Effective mass along ∇x from the ground state's density, in a tetragonal lattice with space group P4₂/n

In the infinite continuum, H = −∇² + (∇²√ρ)/√ρ has ground state √ρ, where

ρ = 1 + 0.6 C₁ + 0.3 C₂
C₁ = cos x cos y cos z
C₂ = sin(2x + y) sin z + sin(x − 2y) sin z

The coordinates are the phases of the reciprocal basis vectors, in which ∇² = ∂x² + ∂y² + 0.75∂z². For small k along ∇x the lowest band is φ|k|². Bound φ = m/m*, which is also a mean-field condensate's superfluid fraction at this density.

Bounds and percentage ranges are rounded outwards (lower limits down, upper ones up). Percentages come from the printed numbers.

For periodic u, the state √ρ exp(iκ(x + u)) has energy κ²J, where J = ⟨ρ|∇(x + u)|²⟩ is a mean over the cell. The best u is exact to order κ², so φ = min J. Subdividing the cell proves 0.28 ≤ ρ ≤ 1.72, so φ ≥ 0.28. By Cauchy–Schwarz, any conserved current also gives a lower bound. A uniform one gives φ ≥ 1/⟨1/ρ⟩ ≥ 0.89, and straight streamlines (Leggett) the mean of each line's harmonic mean, φ ≥ 0.89. At fixed x, ρ averages to 1, so no u(x) improves on φ ≤ 1.

Any u has a residual r = ∇·ρ∇(x + u), and correcting it would lower J by exactly ⟨r (−∇·ρ∇)⁻¹ r⟩. Replacing ρ there by its extremes puts the minimum between J − R/0.28 and J − R/1.72, where R = ⟨r (−∇²)⁻¹ r⟩. These 28 waves are needed, with −∇²f = tf:

wave | t | mean square
f₁ = sin(x + y) cos z | 2.75 | 1/4
f₂ = sin(x − y) cos z | 2.75 | 1/4
f₃ = cos(2x + y) sin z | 5.75 | 1/4
f₄ = cos(x − 2y) sin z | 5.75 | 1/4
f₅ = sin 2x | 4 | 1/2
f₆ = cos x sin 2z | 4 | 1/4
f₇ = sin 2y | 4 | 1/2
f₈ = cos y sin 2z | 4 | 1/4
f₉ = sin 2x cos 2z | 7 | 1/4
f₁₀ = sin 2y cos 2z | 7 | 1/4
f₁₁ = sin(2x + 2y) | 8 | 1/2
f₁₂ = cos(2x − y) sin 2z | 8 | 1/4
f₁₃ = sin(2x − 2y) | 8 | 1/2
f₁₄ = cos(x + 2y) sin 2z | 8 | 1/4
f₁₅ = sin(3x − y) | 10 | 1/2
f₁₆ = sin(x + 3y) | 10 | 1/2
f₁₇ = sin(2x + 2y) cos 2z | 11 | 1/4
f₁₈ = sin(2x − 2y) cos 2z | 11 | 1/4
f₁₉ = cos 3x sin 2z | 12 | 1/4
f₂₀ = cos 3y sin 2z | 12 | 1/4
f₂₁ = sin(3x − y) cos 2z | 13 | 1/4
f₂₂ = sin(x + 3y) cos 2z | 13 | 1/4
f₂₃ = cos(3x + 2y) sin 2z | 16 | 1/4
f₂₄ = cos(2x − 3y) sin 2z | 16 | 1/4
f₂₅ = sin(4x + 2y) | 20 | 1/2
f₂₆ = sin(2x − 4y) | 20 | 1/2
f₂₇ = sin(4x + 2y) cos 2z | 23 | 1/4
f₂₈ = sin(2x − 4y) cos 2z | 23 | 1/4

∇x·∇C₁ = −0.5 f₁ − 0.5 f₂ and ∇x·∇C₂ = 2 f₃ + f₄. So u = 0 has r = −0.3 f₁ − 0.3 f₂ + 0.6 f₃ + 0.3 f₄ and R = 0.3²×(1/4)/2.75 + 0.3²×(1/4)/2.75 + 0.6²×(1/4)/5.75 + 0.3²×(1/4)/5.75 ≈ 0.03593, giving 0.871 ≤ φ ≤ 0.980, which gains nothing from below. Next vary u in f₁, f₂, f₃ and f₄.

−∇·(C₁∇f₁) = (1/4) f₅ + (1/4) f₇ + (7/16) f₉ + (7/16) f₁₀ + (1/2) f₁₁ + (11/16) f₁₇
−∇·(C₂∇f₁) = (1/8) f₆ − (5/8) f₁₂ + (9/8) f₂₀ − (13/8) f₂₃
−∇·(C₁∇f₂) = (1/4) f₅ − (1/4) f₇ + (7/16) f₉ − (7/16) f₁₀ + (1/2) f₁₃ + (11/16) f₁₈
−∇·(C₂∇f₂) = (1/8) f₈ + (5/8) f₁₄ − (9/8) f₁₉ − (13/8) f₂₄
−∇·(C₁∇f₃) = (7/16) f₆ + (11/16) f₁₄ + (15/16) f₁₉ + (19/16) f₂₃
−∇·(C₂∇f₃) = (5/4) f₁₅ − (5/4) f₁₆ − (13/8) f₂₁ + (13/8) f₂₂ + (5/2) f₂₅ − (23/8) f₂₇
−∇·(C₁∇f₄) = (7/16) f₈ + (11/16) f₁₂ + (15/16) f₂₀ + (19/16) f₂₄
−∇·(C₂∇f₄) = (5/4) f₁₅ + (5/4) f₁₆ − (13/8) f₂₁ − (13/8) f₂₂ + (5/2) f₂₆ − (23/8) f₂₈

With coefficients c₁, c₂, c₃ and c₄, J = 1 + 0.15 c₁ + 0.15 c₂ − 0.3 c₃ − 0.15 c₄ + 0.6875 c₁² + 0.6875 c₂² + 1.4375 c₃² + 1.4375 c₄². Near its minimum, u = −0.11 f₁ − 0.11 f₂ + 0.1 f₃ + 0.05 f₄ has J ≈ 0.96411 and
r = 0.0025 f₁ + 0.0025 f₂ + 0.025 f₃ + 0.0125 f₄ + 0.033 f₅ − 0.022125 f₆ − 0.009 f₈ + 0.05775 f₉ + 0.033 f₁₁ − 0.04125 f₁₂ + 0.033 f₁₃ − 0.020625 f₁₄ − 0.05625 f₁₅ + 0.01875 f₁₆ + 0.045375 f₁₇ + 0.045375 f₁₈ − 0.093375 f₁₉ + 0.009 f₂₀ + 0.073125 f₂₁ − 0.024375 f₂₂ − 0.124875 f₂₃ − 0.08925 f₂₄ − 0.075 f₂₅ − 0.0375 f₂₆ + 0.08625 f₂₇ + 0.043125 f₂₈.
Then R ≈ 0.00174 (its largest parts being 14% from f₂₃, 10% from f₁₉ and 9.1% from f₁₅), so 0.9578 ≤ φ ≤ 0.9631. The best u has the symmetry of ∇x·∇ρ, and all such waves up to a cutoff give:

symmetrized waves in u | J ≤ | φ ≥ | φ ≤ | width/(1 − φ) | time
18 with t ≤ 5.75 | 0.9639 | 0.9580 | 0.9630 | 13% | 1 ms
44 with t ≤ 10.75 | 0.9634 | 0.9592 | 0.9627 | 9.2% | 10 ms
102 with t ≤ 19.75 | 0.9625 | 0.9610 | 0.9623 | 3.4% | 2 ms
226 with t ≤ 32 | 0.962021 | 0.961906 | 0.962003 | 0.26% | 9 ms
366 with t ≤ 45 | 0.961994 | 0.961951 | 0.961988 | 0.097% | 21 ms

So 1.039514 ≤ m*/m ≤ 1.039554. The table's percentages take 1 − φ as 0.038012. Second order in ρ − 1 gives 1 − 0.03593, which is provably too high, by 5.4% to 5.6% of 1 − φ. Along ∇z, φ lies in [0.9806, 0.9807], so that direction is lighter.

Changing the modulation gives:

ρ | second order | certified φ
1 + 0.3 C₁ + 0.15 C₂ | 0.9910 | [0.9909, 0.9910]
1 + 0.3 C₂ | 0.9804 | [0.9797, 0.9798]
1 + 0.6 C₁ | 0.9836 | [0.9831, 0.9832]